Exactly solvable pieces for the spin-3/2 Heisenberg model on an eight-coordinated cubic net, J = (1/4, 1)

Spins 3/2 sit on an infinite eight-coordinated cubic net. Its 3D cell has six sites (A1 to A6), and A4(0,−1,0) is A4 shifted by (0,−1,0) cells. Each cell's 24 bonds form two symmetry classes:
class 1, J₁ = 1/4: A1–A2, A1–A3, A1–A4(0,−1,0), A1–A5(−1,−1,0), A2–A3, A2–A4(0,−1,−1), A2–A6(0,−1,−1), A3–A5(0,−1,0), A3–A6(1,0,0), A4–A5(−1,0,0), A4–A6, A5–A6(1,1,0) (making a connected net)
class 2, J₂ = 1: A1–A2(−1,−1,0), A1–A3(−1,0,−1), A1–A4(−1,−1,−1), A1–A5, A2–A3(0,−1,−1), A2–A4, A2–A6(1,0,−1), A3–A5(0,0,1), A3–A6(0,0,−1), A4–A5(−1,−1,−1), A4–A6(−1,0,−1), A5–A6 (making a connected net)
H = Σ J Sᵢ·Sⱼ counts each bond once, with ħ = 1. Bound the ground-state energy per site, e.

Decimal bounds are rounded outwards (lower ones down, upper ones up). Gaps and percentages come from the printed numbers.

Let cₖ be the mean of ⟨S·S⟩ over class k. The classes have 2 and 2 bonds per site, so e = (1/2)c₁ + 2c₂. An operator inequality on a small piece, averaged over its symmetry copies, constrains c₁ and c₂ in any state. Minimizing e under such constraints gives a lower bound. A piece's sites are numbered as listed, and a sum of spins shares its letter with its quantum number.

Single bonds allow −15/4 ≤ c₁, c₂ ≤ 9/4, so e ≥ −75/8, with the optimum c = (−15/4, −15/4).

Stars.
(a) On the four-arm star {A1, A5, A2(−1,−1,0), A3(−1,0,−1), A4(−1,−1,−1)}, K = S₂+S₃+S₄+S₅ and T = S₁+K give S₁·K = (1/2)T(T+1) − (1/2)K(K+1) − 15/8, with minimum −21/2 at (K, T) = (6, 9/2) (next −9 at (5, 7/2), then −15/2 at (4, 5/2)). Its four bonds of class 2 give 4c₂ ≥ −21/2, which the last optimum's −15 violates.
(b) On the eight-arm star {A1, A2, A3, A5, A4(0,−1,0), A2(−1,−1,0), A3(−1,0,−1), A5(−1,−1,0), A4(−1,−1,−1)}, K = S₂+…+S₉ and T = S₁+K give S₁·K = (1/2)T(T+1) − (1/2)K(K+1) − 15/8, with minimum −39/2 at (K, T) = (12, 21/2) (next −18 at (11, 19/2), then −33/2 at (10, 17/2)). Its bonds 1–2, 1–3, 1–5, 1–8 (class 1) and 1–4, 1–6, 1–7, 1–9 (class 2) give 4c₁ + 4c₂ ≥ −39/2, which the last optimum's −30 violates.
By (a) and (b), e = (3/8)(4c₂) + (1/8)(4c₁ + 4c₂) ≥ −63/16 − 39/16 = −51/8, now at c = (−9/4, −21/8).

Simplices.
(c) On the triangle {A1, A2, A3}, T = S₁+S₂+S₃ gives S₁·S₂ + S₁·S₃ + S₂·S₃ = (1/2)T(T+1) − 45/8, with minimum −21/4 at T = 1/2 (next −15/4 at 3/2, then −5/4 at 5/2). Its three bonds of class 1 give 3c₁ ≥ −21/4, which the last optimum's −27/4 violates.
By (a) and (c), e = (1/2)(4c₂) + (1/6)(3c₁) ≥ −21/4 − 7/8 = −49/8, now at c = (−7/4, −21/8).

Complete multipartite pieces.
(d) On the square {A1, A6, A5, A5(−1,−1,0)} (opposite corners first), K = S₁+S₂, L = S₃+S₄ and T = K+L give K·L = (1/2)T(T+1) − (1/2)L(L+1) − (1/2)K(K+1), with minimum −12 at (K, L, T) = (3, 3, 0) (next −11 at (3, 3, 1)). Its bonds 1–4, 2–4 (class 1) and 1–3, 2–3 (class 2) give 2c₁ + 2c₂ ≥ −12, which the last optimum's −35/4 satisfies.
They gain nothing, as c = (−7/4, −21/8) still satisfies the one inequality kept for these pieces.

Pieces with weighted inner bonds.
(e) On the 9-site piece {A1, A5, A2(−1,−1,0), A3(−1,0,−1), A4(−1,−1,−1), A2, A3, A4(0,−1,0), A5(−1,−1,0)}, K = S₆+S₇, L = S₈+S₉, M = S₂+S₃+S₄+S₅+K+L and T = S₁+M give 4S₁·M + 3S₈·S₉ + 3S₆·S₇ = 2T(T+1) − 2M(M+1) + (3/2)L(L+1) + (3/2)K(K+1) − 30, with minimum −141/2 at (K, L, M, T) = (1, 1, 8, 13/2), (1, 2, 9, 15/2) and (2, 2, 10, 17/2) (next −135/2), up to swapping like groups of sites. Its bonds 1–6, 1–7, 1–8, 1–9, 6–7, 8–9 (class 1) and 1–2, 1–3, 1–4, 1–5 (class 2), counted with their weights, give 22c₁ + 16c₂ ≥ −141/2, which the last optimum's −161/2 violates.
By (a) and (e), e = (9/22)(4c₂) + (1/44)(22c₁ + 16c₂) ≥ −189/44 − 141/88 = −519/88, now at c = (−57/44, −21/8).

Trial states give upper bounds.
Point the spins in a plane, with A1 at 0°, A2 at 50°, A3 at 235°, A4 at 235°, A5 at 165°, A6 at 5°, and turn them by 105°, 105° and 255° per cell along the three axes. Then c₁ = (3/8)cos 45° + (3/8)cos 50° + (3/8)cos 125° + (3/8)cos 130° + (3/4)cos 175° and c₂ = (3/8)cos 125° + (3/8)cos 130° + (3/8)cos 160° + (3/8)cos 165° + (3/4)cos 175°, so e ≤ −4.1843.
Put A3 and A4 down and A1, A2, A5 and A6 up in every cell. Then 8 of 12 and 8 of 12 bonds are antiparallel, so c = (−3/4, −3/4) and e ≤ −15/8 = −1.875.
On each antiparallel bond of class 2, with i up and j down, now apply exp(−2iθ SˣᵢSʸⱼ), and write s = sin θ, u = cos θ. These gates commute, and a partner of spin S shortens a site's mean spin by u^(2S). Summing 2S over a site's partners gives m = 6 (A1, A2, A5, A6) and 12 (A3, A4). With g = uᵐ⁻¹, a gated bond's ⟨S·S⟩ is multiplied by gᵢgⱼ + s(gᵢ + gⱼ), and any other's by u^(2S) for each partner that its ends don't share:
  c₁ = (3/4)u¹² − (3/2)u¹⁸
  c₂ = (3/4)u¹² − (3/2)u¹⁶ − (3/2)su⁵ − (3/2)su¹¹
At s = 0.14, c ≈ (−0.5892, −1.0025) and e ≤ −2.2996.

Each row keeps the pieces above it, except in the last column. Gaps run from the exact fractions above to the −4.1843 of the coplanar state, relative to its magnitude.
pieces added | inequalities kept for these pieces (the strongest for each left side) | e ≥ | gap | e ≥ from these and single bonds
single bonds | 4 | −9.3750 | 124% | −9.3750
stars | 7 | −6.3750 | 52% | −6.3750
simplices | 1 | −6.1250 | 46% | −8.3750
complete multipartite pieces | 1 | −6.1250 | 46% | −8.6250
pieces with weighted inner bonds | 18 | −5.8978 | 41% | −7.7250
The last column also rests on:
  10c₁ + 8c₂ ≥ −69/2, from weights 2 (1–2, 1–3, 1–4, 1–5, 1–6, 1–7, 1–8, 1–9) and 1 (6–7, 8–9) on the 9-site piece {A1, A5, A2(−1,−1,0), A3(−1,0,−1), A4(−1,−1,−1), A2, A3, A4(0,−1,0), A5(−1,−1,0)}
  for simplices, e = 2c₂ + (1/6)(3c₁) ≥ −15/2 − 7/8 = −67/8
  for complete multipartite pieces, e = (3/2)c₂ + (1/4)(2c₁ + 2c₂) ≥ −45/8 − 3 = −69/8
  for pieces with weighted inner bonds, e = (8/5)c₂ + (1/20)(10c₁ + 8c₂) ≥ −6 − 69/40 = −309/40
Of the inequalities kept in all rows together, 21 aren't printed above, as no bound in the table needs them.

So −5.8978 ≤ e ≤ −4.1843. The coplanar state, with c ≈ (−0.6971, −1.9179), leaves slack 2.8284 in (a) and 24.4774 in (e). Multiplied by 9/22 and 1/44, that is 68% and 32% of the gap of 1.7135. With e ≤ −4.1843, single bonds and the lettered inequalities force −1.750 ≤ c₁ ≤ 2.132; −2.625 ≤ c₂ ≤ −1.654.

Varying J₁ alone also uses:
  22c₁ ≥ −69/2, from weights 4 (1–2, 1–3, 1–4, 1–5) and 3 (2–3, 4–5) on the bow tie {A1, A2, A3, A4(0,−1,0), A5(−1,−1,0)}
The bound is then a broken line:
J₁ | optimal c | e ≥
0 to 11/8 | (−57/44, −21/8) | −21/4 − (57/22)J₁
11/8 to 2 | (−69/44, −9/4) | −9/2 − (69/22)J₁